Six electrons with spin and two valleys in a two-dimensional parabolic dot

N = 6 electrons with spin and two valleys have H = Σ½(pᵢ² + rᵢ²) + ΣV(rᵢⱼ) on ℝ², in oscillator units, with V = 10/r for each of 15 pair distances r. E is the ground-state energy.

Bounds are rounded outwards (lower ones down, upper ones up), and the constants in the tangent bound in the safe direction. Gaps come from the printed numbers.

Filling shells gives 4 × 1 + 2 × 2 = 8 for V = 0, of which 7 is internal. Keeping fractions x of the internal kinetic energy and y of the trap leaves 7√(xy).

Tangent: convexity in r² gives 1/r ≥ 3/(2 × 3.95) − r²/(2 × 3.95³). Over 15 pairs that uses 6 × 10/3.95³ ≤ 0.97356 of the trap, so E ≥ 1 + 7√0.02644 + 225/3.95, at least 59.10.

Pairs: give them 0.9 of the kinetic energy and 0.99 of the trap, as 1.8p²/6 + 0.99r²/12 + 10/r each. Its levels are certified to be at least 4.0900 if even and 4.1101 if odd, and the Young diagram [4,2] allows the most even pairs, (15 + 5)/2 = 10. So E ≥ 1 + 7√(0.1 × 0.01) + 10 × 4.0900 + 5 × 4.1101 ≥ 62.67. Giving them everything, as Hall and Post do, yields 62.89, which is better.

Onsager: centre a countercharge 6 on the centre of mass, ρ = 0, with surface density ∝ √(5.3² − ρ²). In the plane its potential is at least 4.5π(1 − ρ²/56.18)/5.3, and its self-energy is 10.8π/5.3. Spreading each electron on a sphere of radius 5.3/√18 costs at most √18/5.3. As field energy is positive, ΣV + 0.949587 × ½Σρᵢ² ≥ 10 × (9.6026 − 4.8030) up to rounding, so E ≥ 1 + 7√0.050413 + 47.9960, at least 50.56.

From above, average the C(8, 2) determinants of least quanta at internal frequency Ω. By relative quanta q, with 1/r in units of √(πΩ/2):
q | pairs | ⟨1/r⟩ | product
0 | 261/28 | 1 | 9.321
1 | 75/14 | 1/2 | 2.679
2 | 9/28 | 1/2 | 0.161
The sum is 12.161, so the energy is 1 + 3.5(Ω + 1/Ω) + 152.416√Ω, and Ω = 0.13 gives E ≤ 83.34.

Relative to the shift 83.34 − 8, the gaps are 32% for the tangent, 27% for pairs and 44% for Onsager, so 62.89 ≤ E ≤ 83.34.

For other N:
N | free | tangent point | tangent bound | radius | Onsager | Ω | upper
3 | 3 | 3.15 | 15.68 | 4.3 | 10.32 | 0.14 | 22.36
5 | 6 | 3.75 | 42.13 | 5 | 34.15 | 0.13 | 60.10
7 | 10 | 4.15 | 78.19 | 5.55 | 69.70 | 0.12 | 109.52
12 | 20 | 4.95 | 202.95 | 6.6 | 202.79 | 0.1 | 281.25